Proving Temple's hypothesis for ¹Σg⁺, ³Σu⁺ and ¹Σu⁺ in BeHe₂⁶⁺ (line, R = 1.5 bohr)

Two electrons move in the continuum around fixed nuclei: He(1), Be and He(2) lie on a line in that order, with spacing R, where R = 1.5. In atomic units Ĥ = h₁ + h₂ + 1/r₁₂, with h = −∇²/2 − 2/r_He(1) − 4/r_Be − 2/r_He(2). Energies omit the nuclear repulsion, 2·8/1.5 + 4/3 = 12. The point group is D∞h, of whose rotations about the z axis only multiples of 45° are used to sort the states. In each of the sectors ¹Σg⁺ (totally symmetric), ³Σu⁺ (transforming like z) and ¹Σu⁺, the levels are E₀ ≤ E₁ ≤ …, with each multiplet counted once. How much repulsion must a bound on E₁ keep for Temple's inequality to bound E₀?

Bounds are rounded outwards (lower ones and ρ down, upper ones up). Gaps and widths come from the printed numbers, and the gaps are rounded up.

For a normalized ψ of K symmetrized correlated Gaussians, λ = ⟨Ĥ⟩ is an upper bound and r = (Ĥ − λ)ψ is the residual. If λ < ρ ≤ E₁, then (Ĥ − E₀)(Ĥ − ρ) ≥ 0, which gives Temple's E₀ ≥ λ − ‖r‖²/(ρ − λ). Even with half its kinetic energy, h is certified to stay above −21. So with T the electrons' kinetic energy and any s > 0, Ĥ + c ≥ (T + s)/2 for c = 42 + s/2. Dividing the product by Ĥ + c discounts the residual's short wavelengths, and gives the weighted bound E₀ ≥ λ − μ(ρ + c)/(ρ − λ) for a certified μ ≥ 2⟨r|(T + s)⁻¹|r⟩. Both norms are rounded up far enough to cover the rounding of λ.

The states of h below −1.51 are counted by the eigenvalues above 1 of its Birman–Schwinger kernel. Expanding that in 1950 Sturmians, with a bound on the rest, shows that eigenvalue number 31 is at most 0.989, so there are only 30: 6×σg + 4×σu + 4×πu + 2×πg + 2×δg + δu + φu. Gaussian orbitals |i⟩ approximate those, and 3×σu + 4×σg + 2×πu + πg + δg more, marked °, allow for correlation. Bounds on their residuals prove h ≥ Σ eᵢ|i⟩⟨i| − 1.51(1 − P), where P projects on all 45. These are the main ones used below, with their radius about the centre of charge, their mean inverse distance from each kind of centre (which shows where they sit) and their e:

orbital | √⟨r²⟩ | ⟨1/r_He(1)⟩ | ⟨1/r_Be⟩ | e
1σg | 0.434 | 0.67 | 4.00 | −10.674
1σu | 1.39 | 1.13 | 0.88 | −5.593
2σg | 1.51 | 1.20 | 0.89 | −5.320
1πu | 1.19 | 0.60 | 1.12 | −4.336
3σg | 1.5 | 0.70 | 0.99 | −3.623
2σu | 1.6 | 0.91 | 0.99 | −3.390
4σg | 2.5 | 0.52 | 0.61 | −2.566
3σu | 2.5 | 0.58 | 0.47 | −2.430
4σu | 3.2 | 0.43 | 0.47 | −1.795
6σg | 3.7 | 0.40 | 0.43 | −1.590
6σu° | 2.3 | 0.70 | 1.13 | −0.668
3πg° | 2.1 | 0.61 | 0.96 | −0.637
7σu° | 1.3 | 1.08 | 1.55 | 1.868

Without repulsion a configuration has its bare energy, the sum of its e. A state with an electron outside P is only known to lie above −10.674 − 1.51 = −12.184, a ceiling on every bound from these orbitals. Bazley's projection restores part of the repulsion: by Cauchy–Schwarz, 1/r₁₂ is at least the operator that is (Q r₁₂ Q)⁻¹ on a set Q of configurations and 0 elsewhere, so that replacement lowers every level. A bound is set either by an eigenvalue of the matrix inside Q or by something left outside. Q starts from the lowest two configurations. Each later step adds the lowest one outside if that holds the bound down, and otherwise the one that gains most at that step. The first few give a certificate: with their bare energies D on a diagonal and a rounded matrix M ≥ Q r₁₂ Q, completing squares in D + M⁻¹ − x leaves as many negative ones as there are eigenvalues below x. That is done with the exact M⁻¹ and shown rounded, without terms under 0.0005, and rounding M and x can leave it a little below the table's row for the same configurations. The conclusions use each table's last row, and not these short certificates. Each table also shows how far below λ the two bounds on E₀ fall with that ρ, rounded up.

¹Σg⁺ has 10·11/2 (σg⊗σg) + 7·8/2 (σu⊗σu) + 6·7/2 (πu⊗πu) + 3·4/2 (πg⊗πg) + 3·4/2 (δg⊗δg) + 1·2/2 (δu⊗δu) + 1·2/2 (φu⊗φu) = 118 configurations. With K = 128 (12 s), λ = −19.0020888, ‖r‖² = 1.15, s = 10, c = 47 and μ = 1.83×10⁻⁶.

added to Q | its bare energy | ρ set by | ρ | ρ − λ | Temple gap | weighted gap
nothing |  | 1σg 2σg | −15.994 | 3.0080888 | 0.383 | 0.0000189
(1σg)² | −10.674 − 10.674 = −21.348 | 1σg 2σg | −15.994 | 3.0080888 | 0.383 | 0.0000189
1σg 2σg | −10.674 − 5.320 = −15.994 | Q's matrix | −15.299 | 3.7030888 | 0.311 | 0.0000157
1σg 4σg | −10.674 − 2.566 = −13.240 | Q's matrix | −15.280 | 3.7220888 | 0.309 | 0.0000156
1σg 3σg | −10.674 − 3.623 = −14.297 | Q's matrix | −15.270 | 3.7320888 | 0.309 | 0.0000156
(1σu)² | −5.593 − 5.593 = −11.186 | Q's matrix | −15.263 | 3.7390888 | 0.308 | 0.0000156
1σg 6σg | −10.674 − 1.590 = −12.264 | Q's matrix | −15.255 | 3.7470888 | 0.307 | 0.0000156
all 118 |  | Q's matrix | −15.198 | 3.8040888 | 0.303 | 0.0000153

Dropping the repulsion already gives ρ > λ. For the first three, with x = −15.281:

rows of M | rows of M⁻¹, to four decimals | diagonal of D + M⁻¹ − x
0.549  −0.134  −0.062 | 1.8746  0.1842  0.0722 | −4.1924
−0.134  1.487  −0.315 | 0.1842  0.7097  0.0973 | −0.0033
−0.062  −0.315  2.415 | 0.0722  0.0973  0.4286 | 2.4696

The quadratic form is about −4.192(v₁ − 0.044v₂ − 0.017v₃)² + 2.471(v₃ + 0.041v₂)² + 0.0007v₂². Outside Q nothing is below 1σg 3σg at −14.297, so E₁ ≥ −15.281, against the table's −15.280.

³Σu⁺ has 10·7 (σg⊗σu) + 6·3 (πu⊗πg) + 3·1 (δg⊗δu) = 91 configurations. With K = 256 (39 s), λ = −15.4694771, ‖r‖² = 0.717, s = 10, c = 47 and μ = 2.06×10⁻⁶.

added to Q | its bare energy | ρ set by | ρ | ρ − λ | Temple gap | weighted gap
nothing |  | 1σg 2σu | −14.064 | 1.4054771 | 0.511 | 0.0000483
1σg 1σu | −10.674 − 5.593 = −16.267 | 1σg 2σu | −14.064 | 1.4054771 | 0.511 | 0.0000483
1σg 2σu | −10.674 − 3.390 = −14.064 | Q's matrix | −13.350 | 2.1194771 | 0.339 | 0.0000328
1σg 4σu | −10.674 − 1.795 = −12.469 | Q's matrix | −13.326 | 2.1434771 | 0.335 | 0.0000324
1σg 6σu° | −10.674 − 0.668 = −11.342 | Q's matrix | −13.303 | 2.1664771 | 0.331 | 0.0000321
1σg 7σu° | −10.674 + 1.868 = −8.806 | Q's matrix | −13.283 | 2.1864771 | 0.328 | 0.0000318
3σg 2σu | −3.623 − 3.390 = −7.013 | Q's matrix | −13.281 | 2.1884771 | 0.328 | 0.0000318
all 91 |  | Q's matrix | −13.248 | 2.2214771 | 0.323 | 0.0000313

Dropping the repulsion already gives ρ > λ. For the first three, with x = −13.327:

rows of M | rows of M⁻¹, to four decimals | diagonal of D + M⁻¹ − x
1.396  −0.354  −0.049 | 0.7656  0.1891  0.0383 | −2.1744
−0.354  1.519  −0.421 | 0.1891  0.7312  0.1038 | −0.0058
−0.049  −0.421  3.054 | 0.0383  0.1038  0.3424 | 1.2004

The quadratic form is about −2.174(v₁ − 0.087v₂ − 0.018v₃)² + 1.201(v₃ + 0.089v₂)² + 0.0010v₂². Outside Q nothing is below 1σg 3σu at −13.104, so E₁ ≥ −13.327, against the table's −13.326.

¹Σu⁺ has 10·7 (σg⊗σu) + 6·3 (πu⊗πg) + 3·1 (δg⊗δu) = 91 configurations. With K = 256 (33 s), λ = −15.4151139, ‖r‖² = 0.752, s = 10, c = 47 and μ = 2.20×10⁻⁶.

added to Q | its bare energy | ρ set by | ρ | ρ − λ | Temple gap | weighted gap
nothing |  | 1σg 2σu | −14.064 | 1.3511139 | 0.557 | 0.0000537
1σg 1σu | −10.674 − 5.593 = −16.267 | 1σg 2σu | −14.064 | 1.3511139 | 0.557 | 0.0000537
1σg 2σu | −10.674 − 3.390 = −14.064 | Q's matrix | −13.292 | 2.1231139 | 0.355 | 0.0000350
1σg 4σu | −10.674 − 1.795 = −12.469 | Q's matrix | −13.260 | 2.1551139 | 0.349 | 0.0000345
1σg 6σu° | −10.674 − 0.668 = −11.342 | Q's matrix | −13.220 | 2.1951139 | 0.343 | 0.0000339
1σg 7σu° | −10.674 + 1.868 = −8.806 | Q's matrix | −13.176 | 2.2391139 | 0.336 | 0.0000333
1πu 3πg° | −4.336 − 0.637 = −4.973 | Q's matrix | −13.174 | 2.2411139 | 0.336 | 0.0000333
all 91 |  | Q's matrix | −13.152 | 2.2631139 | 0.333 | 0.0000330

Dropping the repulsion already gives ρ > λ. For the first three, with x = −13.261:

rows of M | rows of M⁻¹, to four decimals | diagonal of D + M⁻¹ − x
1.342  −0.409  −0.072 | 0.8235  0.2473  0.0557 | −2.1825
−0.409  1.462  −0.445 | 0.2473  0.7901  0.1214 | −0.0129
−0.072  −0.445  3.043 | 0.0557  0.1214  0.3477 | 1.1397

The quadratic form is about −2.182(v₁ − 0.113v₂ − 0.025v₃)² + 1.141(v₃ + 0.112v₂)² + 0.0009v₂². Outside Q nothing is below 1σg 3σu at −13.104, so E₁ ≥ −13.261, against the table's −13.260.

Below, E₀ is enclosed by λ and the smallest gap. Separate Ritz calculations bound E₁ from above. The width of E₀'s enclosure is given relative to the ionization energy (the ion's ground energy, from a separate trial function, less this level's upper bound: −10.670 + 19.002 = 8.332 for ¹Σg⁺, −10.670 + 15.469 = 4.799 for ³Σu⁺, −10.670 + 15.415 = 4.745 for ¹Σu⁺).

sector | leading configurations of E₀ → E₁ (uncertified) | E₀ | width | E₁ | E₁ − E₀
¹Σg⁺ | (1σg)² (98%) → 1σg 2σg (97%) | [−19.0021041, −19.0020888] | 0.00018% | [−15.198, −15.168] | [3.804, 3.835]
³Σu⁺ | 1σg 1σu (98%) → 1σg 2σu (95%) | [−15.4695084, −15.4694771] | 0.00065% | [−13.248, −13.218] | [2.221, 2.252]
¹Σu⁺ | 1σg 1σu (97%) → 1σg 2σu (91%) | [−15.4151469, −15.4151139] | 0.00070% | [−13.152, −13.093] | [2.263, 2.323]

The second Ritz value of ψ's Gaussians, −15.150 in ¹Σg⁺, is above E₁ and would be a false ρ. The lowest triplet is ³Σu⁺, as the same methods give ³Σg⁺ ≥ −15.274, ³Πu ≥ −14.086, ³Πg ≥ −13.104 and at least −12.699 in every other sector.